How much charge puts OLi¹⁰⁺'s 3dδ level at −50/9?

An electron in ℝ³ has H = −½Δ − λ(8/r_A + 3/r_B) in atomic units, with A and B fixed 1.2 apart. 3dδ is the lowest level with axial angular momentum 2. We enclose the coupling λ at which its energy is −50/9.

Bounds are rounded outwards (lower ones down, upper ones up), and the denominator ⟨P·WP⟩ is rounded down. Gaps come from the printed bounds.

Put ξ = (r_A+r_B)/1.2, η = (r_B−r_A)/1.2 and ψ = (x+iy)²e^(−2ξ)P(ξ,η), with AB along z. Times 2r_Ar_B, the equation becomes LP = λWP, with W = 13.2ξ + 6η ≥ 7.2 and
LP = −(ξ²−1)(P_ξξ − 4P_ξ) − 6ξ(P_ξ − 2P) − (1−η²)(P_ηη − 4P) + 6ηP_η.
L is symmetric for the weight [(ξ²−1)(1−η²)]²e^(−4ξ), under which ξ and η are independent, with ⟨ξ⟩ = 235/124, ⟨ξ²⟩ = 953/248, ⟨ξ³⟩ = 8303/992, ⟨ξ⁴⟩ = 9739/496, ⟨η²⟩ = 1/7, ⟨η⁴⟩ = 1/21, ⟨η⁶⟩ = 5/231, ⟨η⁸⟩ = 5/429 and ⟨η¹⁰⟩ = 1/143.

λ is the lowest eigenvalue of this problem, and Temple's bound needs a floor ρ under the second. The values of 1/λ are the eigenvalues of the attraction relative to −½Δ + 50/9. For one charge Z they are (3/10)Z times 1/3 (once), 1/4, 1/5, …, from hydrogen's levels at m = 2. By Weyl's inequality, the sum's second is at most A's second plus B's first. So 1/λ₂ ≤ (12/5)(1/4) + (9/10)(1/3), and ρ = 10/9 will do. Adding the two top ones already gives λ ≥ 10/11.

L acts as
L(1) = 4 + 12ξ − 4η²,
L(η) = 10η + 12ξη − 4η³,
L(η²) = −2 + 18η² + 12ξη² − 4η⁴,
L(ξ) = −4 − 2ξ + 16ξ² − 4ξη²,
L(ξη³) = −6ξη − 4η³ + 22ξη³ + 16ξ²η³ − 4ξη⁵,
so P = 6 + ξ + 8η + 6η² + ξη³ has LP = 8 + 70ξ + 80η + 16ξ² + 90ξη + 84η² + 68ξη² − 36η³ + 22ξη³ − 24η⁴ + 16ξ²η³ − 4ξη⁵ and WP = 79.2ξ + 36η + 13.2ξ² + 111.6ξη + 48η² + 79.2ξη² + 36η³ + 13.2ξ²η³ + 6ξη⁴.
Then ⟨P·LP⟩/⟨P·WP⟩ ≈ 2432.82/2424.01, the mean, is between 1.0036 and 1.0037, so λ ≤ 1.0037. The residual f = LP − WP is
8 − 9.2ξ + 44η + 2.8ξ² − 21.6ξη + 36η² − 11.2ξη² − 72η³ + 22ξη³ − 24η⁴ + 2.8ξ²η³ − 6ξη⁴ − 4ξη⁵.
Averaged over η, f² is about 246.09 − 384.44ξ + 232.52ξ² − 65.434ξ³ + 8.0097ξ⁴, and its exact coefficients give ⟨f²⟩ ≤ 20.6. The variance is at most ⟨f²/W⟩/⟨P·WP⟩, and W ≥ 7.2 puts that under 20.6/(7.2×2424.01) ≤ 0.00119. Temple's bound, mean − variance/(ρ − mean), is λ ≥ 1.0036 − 0.00119/(10/9 − 1.0037) ≥ 0.992.

Goerisch's device recovers what W ≥ 7.2 wastes: for any polynomial w, ⟨f²/W⟩ ≤ 2⟨fw⟩ − ⟨Ww²⟩ + ⟨(f−Ww)²⟩/7.2. From 2.87 at w = 0, the best w of degrees (0,1) in ξ and η gives 1.92 (λ ≥ 0.9962), (1,2) gives 1.52 (λ ≥ 0.9977), (1,4) gives 0.919 (λ ≥ 1.0000), (2,6) gives 0.766 (λ ≥ 1.0006) and (4,8) gives 0.742 (λ ≥ 1.0007).

At w = 0, dropping any term but the 6 from 6 + ξ + 8η + 6η² + ξη³ leaves [0.52, 1.04] without 8η, [0.86, 1.02] without 6η², [0.977, 1.005] without ξ and [0.975, 1.005] without ξη³.

Lehmann's method maximizes Temple's bound over all P of given degrees in ξ and η, still with ρ = 10/9. The small w has the same degrees as P, and the large w, which the gap refers to, one more in ξ and two more in η. Each row raises whichever degree turns out to help more.
degrees | λ ≥ (small w) | λ ≥ (large w) | λ ≤ | gap/λ | time
(0,0) | 0.480 | 0.860 | 1.047 | 19% | 2 ms
(0,1) | 0.896 | 0.969 | 1.012 | 4.3% | 3 ms
(0,2) | 0.972 | 0.993 | 1.005 | 1.2% | 4 ms
(1,2) | 0.9923 | 0.9987 | 1.0036 | 0.49% | 10 ms
(1,3) | 1.00119 | 1.00230 | 1.00296 | 0.066% | 20 ms
(1,4) | 1.00225 | 1.00267 | 1.00292 | 0.025% | 30 ms
(2,4) | 1.002784 | 1.002855 | 1.002896 | 0.0041% | 60 ms
(2,5) | 1.002843 | 1.002875 | 1.002895 | 0.0020% | 90 ms
(3,5) | 1.0028860 | 1.0028907 | 1.0028936 | 0.00029% | 0.2 s

By scaling, charges 8 and 3 at the distance 1.2λ have the energy (−50/9)/λ². By the virial theorem, distance times energy falls as they part, so OLi¹⁰⁺ at 1.2 has 3dδ above (−50/9)/1.00289 ≥ −5.540.